Replacing the long-range repulsion in a 12-dot piece of the triangular lattice by a short-range lower bound

The dots, with one orbital each, lie on a triangular grid:

   1   2   3
 4   5   6       7
   8       9  10  11
                12

The 18 nearest-neighbour bonds are 1–2–3, 4–5–6, 9–10–11–12, 1–4, 1–5, 2–5, 2–6, 3–6, 4–8, 5–8, 6–9, 7–10, 7–11 and 10–12. The Hamiltonian is H = −t Σ hᵢⱼ + U Σ nᵢ↑nᵢ↓ + Σ Vᵢⱼnᵢnⱼ, where hᵢⱼ = Σσ (c†ᵢσ cⱼσ + h.c.) hops along a bond. Here t = 1 and U = 20, so energies are in units of t. The last sum has each pair of dots once. At r spacings apart, Vᵢⱼ is 6/r rounded to 0.01.

E₀ is the lowest energy of this finite extended Hubbard model with three electrons. How much of the repulsion can a short-range model keep, while staying below it as an operator?

Bounds are rounded outwards (lower ones down, upper ones up), and the uniform repulsion W is rounded down. Errors come from the printed numbers.

Up to one-body terms the repulsion is ½Σᵢⱼ Vᵢⱼnᵢnⱼ, with Vᵢᵢ = U. Some of its rows are:
dot 1: 20.00, 6.00, 3.00, 6.00, 6.00, 3.46, 1.66, 3.46, 2.27, 1.73, 1.38, 1.38
dot 2: 6.00, 20.00, 6.00, 3.46, 6.00, 6.00, 2.27, 3.00, 3.00, 2.27, 1.73, 1.66
dot 3: 3.00, 6.00, 20.00, 2.27, 3.46, 6.00, 3.46, 2.27, 3.46, 3.00, 2.27, 2.00
dot 4: 6.00, 3.46, 2.27, 20.00, 6.00, 3.00, 1.50, 6.00, 2.27, 1.66, 1.31, 1.38
dot 5: 6.00, 6.00, 3.46, 6.00, 20.00, 6.00, 2.00, 6.00, 3.46, 2.27, 1.66, 1.73
dot 6: 3.46, 6.00, 6.00, 3.00, 6.00, 20.00, 3.00, 3.46, 6.00, 3.46, 2.27, 2.27

Put xᵢ = nᵢ − ρᵢ, with ρ = (0.21, 0.32, 0.27, 0.41, 0.23, 0.25, 0.13, 0.27, 0.04, 0.22, 0.39, 0.26) rounded from the density of H's numerical ground state and adjusted so that Σxᵢ = 0; all eigenvalues below are on such neutral vectors. If V − W is positive semidefinite on them, dropping ½x·(V − W)x can only lower the energy. This is Onsager's argument, and it leaves the repulsion W and a one-body potential. The simpler model's ground state, tried in the full H, also gives an upper bound. A uniform on-site W can be as large as V's least eigenvalue, 11.783, whose charge pattern is (0.24, −0.07, −0.19, −0.03, −0.47, 0.59, −0.08, 0.21, −0.41, 0.33, −0.04, −0.08). With W = 11.78, the dropped term's mean in H's numerical ground state is spread over V's eigenvectors as follows.

eigenvalue v | ⟨x²⟩ along it | ½(v − 11.78)⟨x²⟩
11.783 | 0.2023 | 0.0003
12.169 | 0.2936 | 0.057
12.530 | 0.2265 | 0.085
12.979 | 0.2611 | 0.157
13.462 | 0.3111 | 0.262
14.594 | 0.2522 | 0.355
15.870 | 0.1893 | 0.387
16.648 | 0.1843 | 0.449
18.637 | 0.1317 | 0.452
22.063 | 0.0858 | 0.441
31.629 | 0.0147 | 0.146

A small semidefinite program then chooses, for each of three ranges, a W that is positive semidefinite on neutral vectors and makes that mean nearly least, and V − W ⪰ 0 is checked exactly after rounding. The longest-ranged W is not shown. The table has each entry where some W isn't 0.

dot or pair | V | W on-site | W up to one bond
1 | 20.00 | 11.33 | 15.26
2 | 20.00 | 12.21 | 15.86
3 | 20.00 | 12.81 | 15.99
4 | 20.00 | 12.49 | 16.53
5 | 20.00 | 11.09 | 15.36
6 | 20.00 | 12.46 | 14.84
7 | 20.00 | 10.56 | 14.57
8 | 20.00 | 13.61 | 16.59
9 | 20.00 | 6.72 | 13.48
10 | 20.00 | 13.20 | 16.06
11 | 20.00 | 13.70 | 17.14
12 | 20.00 | 12.48 | 17.19
1–2 | 6.00 | 0 | 1.83
1–4 | 6.00 | 0 | 2.06
1–5 | 6.00 | 0 | 1.55
2–3 | 6.00 | 0 | 2.58
2–5 | 6.00 | 0 | 1.79
2–6 | 6.00 | 0 | 2.27
3–6 | 6.00 | 0 | 2.06
4–5 | 6.00 | 0 | 2.24
4–8 | 6.00 | 0 | 2.89
5–6 | 6.00 | 0 | 1.79
5–8 | 6.00 | 0 | 2.36
6–9 | 6.00 | 0 | 1.31
7–10 | 6.00 | 0 | 1.77
7–11 | 6.00 | 0 | 2.14
9–10 | 6.00 | 0 | 1.92
10–11 | 6.00 | 0 | 2.86
10–12 | 6.00 | 0 | 2.96
11–12 | 6.00 | 0 | 3.29

Each interacting model's energy is certified by Cholesky factorization in every spin sector, in about 0.04 s. The best determinant found gives −0.135, which is 0.331 above the last row's upper bound. Errors are measured from that bound, as shares of this correlation energy.

W | largest eigenvalue of V − W | dropped term's mean in H's state | Σ⟨nᵢ↑nᵢ↓⟩ in the simpler model | E₀ ≥ | E₀ ≤ | lower bound's error
none (Hartree) | 31.63 | 15.468 | 0.56 | −20.997 | 16.574 | 6203%
uniform on-site | 19.85 | 2.791 | 0.03 | −4.215 | 1.821 | 1133%
on-site | 19.47 | 2.156 | 0.02 | −4.758 | 2.788 | 1297%
up to one bond | 9.26 | 0.520 | 0.01 | −1.034 | −0.389 | 172%
up to two bonds | 2.12 | 0.232 | 0.01 | −0.710 | −0.453 | 74%
all of V | 0.00 | 0.000 | 0.01 | −0.467 | −0.466 | –

A lower bound loses the dropped mean plus whatever the simpler model gains by relaxing: in the row “on-site”, 2.156 + 2.136 = 4.292. Cutting V off in the fluctuations x, while keeping the one-body potential, isn't safe. Taking U alone or U and the bonds' Vᵢⱼ as W leaves least eigenvalues of −8.22 and −9.16 in V − W, and gives energies of about 5.164 and −0.232, both above E₀.